A particle in a polyiamond of 27 triangles

·· ·· ▲A ▼B ▲C ·· ·· ·· ··
▼D ▲E ▼F ▲G ▼H ▲I ▼J ▲K ··
▲L ▼M ▲N ▼O ▲P ▼Q ▲R ▼S ▲T
▼U ▲V ▼W ▲X ▼Y ▲Z ▼a ·· ··

These equilateral triangles of side 1 are joined along their common edges. Bound the lowest eigenvalue λ₁ of the continuum −∇² with hard walls. How fast do the bounds converge?

Bounds are rounded outwards (lower ones down, upper ones up), and the tabulated levels μ are rounded down. Gaps and errors come from the printed numbers.

The area is 27√3/4, so Faber–Krahn gives λ₁ ≥ 1.554. Along the three lattice directions, chord lengths ℓ are at most (5, 4, 4) in O; (4, 4, 4) in F, G and H; (5, 4, 3) in M, N, P, Q and R. Each chord costs at least π²/ℓ², |∇ψ|² is 2/3 of the three squared derivatives' sum, and no triangle, listed or not, has a smaller Σ1/ℓ² than the first, so λ₁ ≥ (2π²/3)(1/25 + 1/16 + 1/16) ≥ 1.085.

Crouzeix–Raviart functions are linear on each triangle and match only at edge midpoints. Their lowest level μ obeys μu = 16u − 4s, where s sums u over the other edges of an edge's two triangles. By Collatz–Wielandt, the largest s/u for any positive u on the 33 inner edges bounds μ from below:

edge | u | s | s/u ≤
AB | 14 | 35 + 15 = 50 | 3.572
AF | 35 | 14 + 47 + 63 = 124 | 3.543
BC | 15 | 14 + 38 = 52 | 3.467
CH | 38 | 15 + 65 + 55 = 135 | 3.553
DE | 26 | 47 + 45 = 92 | 3.539
EF | 47 | 35 + 26 + 45 + 63 = 169 | 3.596
EM | 45 | 26 + 47 + 32 + 57 = 162 | 3.600
FG | 63 | 35 + 47 + 65 + 78 = 225 | 3.572
GH | 65 | 38 + 63 + 78 + 55 = 234 | 3.600
GO | 78 | 63 + 65 + 74 + 78 = 280 | 3.590
HI | 55 | 38 + 65 + 36 + 59 = 198 | 3.600
IJ | 36 | 55 + 59 + 15 = 129 | 3.584
IQ | 59 | 55 + 36 + 69 + 52 = 212 | 3.594
JK | 15 | 36 + 17 = 53 | 3.534
KS | 17 | 15 + 31 + 14 = 60 | 3.530
LM | 32 | 45 + 12 + 57 = 114 | 3.563
LU | 12 | 32 + 11 = 43 | 3.584
MN | 57 | 45 + 32 + 74 + 53 = 204 | 3.579
NO | 74 | 78 + 57 + 53 + 78 = 266 | 3.595
NW | 53 | 57 + 74 + 27 + 32 = 190 | 3.585
OP | 78 | 78 + 74 + 69 + 59 = 280 | 3.590
PQ | 69 | 59 + 78 + 59 + 52 = 248 | 3.595
PY | 59 | 78 + 69 + 34 + 31 = 212 | 3.594
QR | 52 | 59 + 69 + 31 + 28 = 187 | 3.597
RS | 31 | 17 + 52 + 28 + 14 = 111 | 3.581
Ra | 28 | 52 + 31 + 17 = 100 | 3.572
ST | 14 | 17 + 31 = 48 | 3.429
UV | 11 | 12 + 27 = 39 | 3.546
VW | 27 | 53 + 11 + 32 = 96 | 3.556
WX | 32 | 53 + 27 + 34 = 114 | 3.563
XY | 34 | 59 + 32 + 31 = 122 | 3.589
YZ | 31 | 59 + 34 + 17 = 110 | 3.549
Za | 17 | 28 + 31 = 59 | 3.471

So μ ≥ 16 − 4×18/5 = 8/5, from EM, GH and HI. Liu's bound 1/λ₁ ≤ 1/μ + (0.1893h)² allows for what such functions miss on triangles of side h. With h = 1 it gives λ₁ ≥ 1.513. From above, take a continuous piecewise linear ψ with these values on the lattice with h = 1/2, where dots lie on the wall:

             ·   ·   ·
           ·   4   4   ·
 ·   ·   ·   7  10   8   ·   ·   ·
   ·   4  10  15  16  12   8   4   ·
     ·   9  16  20  19  15   9   4   ·
   ·   7  14  19  20  18  13   7   2   ·
 ·   4   9  14  16  16  12   7   ·   ·   ·
   ·   4   7   9   9   8   5   ·
     ·   ·   ·   ·   ·   ·   ·

With Σψ² = 5352 and Σψψ′ = 14225 over neighbouring pairs, λ₁ ≤ 32(16056 − 14225)/(16056 + 14225) ≤ 1.935. On finer meshes, the same two methods give:

h | edges | μ | lower | upper | gap/upper | time
1/2 | 147 | 1.77418 | 1.7464 | 1.9265 | 9.3% | 9 ms
1/4 | 618 | 1.81251 | 1.80518 | 1.85976 | 2.9% | 20 ms
1/8 | 2532 | 1.825274 | 1.82341 | 1.84029 | 0.92% | 50 ms
1/16 | 10248 | 1.8295187 | 1.829050 | 1.834392 | 0.29% | 0.4 s (also bounding λ₂ to λ₅)

Given λ₂ ≥ 3.95 from the last mesh, Lehmann–Goerisch with 2101 quartic functions narrows this to 1.831675 ≤ λ₁ ≤ 1.831690.

Against λ₁ ≈ 1.831683, halving h divides the lower bound's error by 3.22, 3.20 and 3.14 in turn, and the upper bound's by 3.38, 3.26 and 3.18. The widest corners are 240°, where ψ grows as r^(3/4), so the factor should tend to 2^(3/2) = 2.83 rather than 4.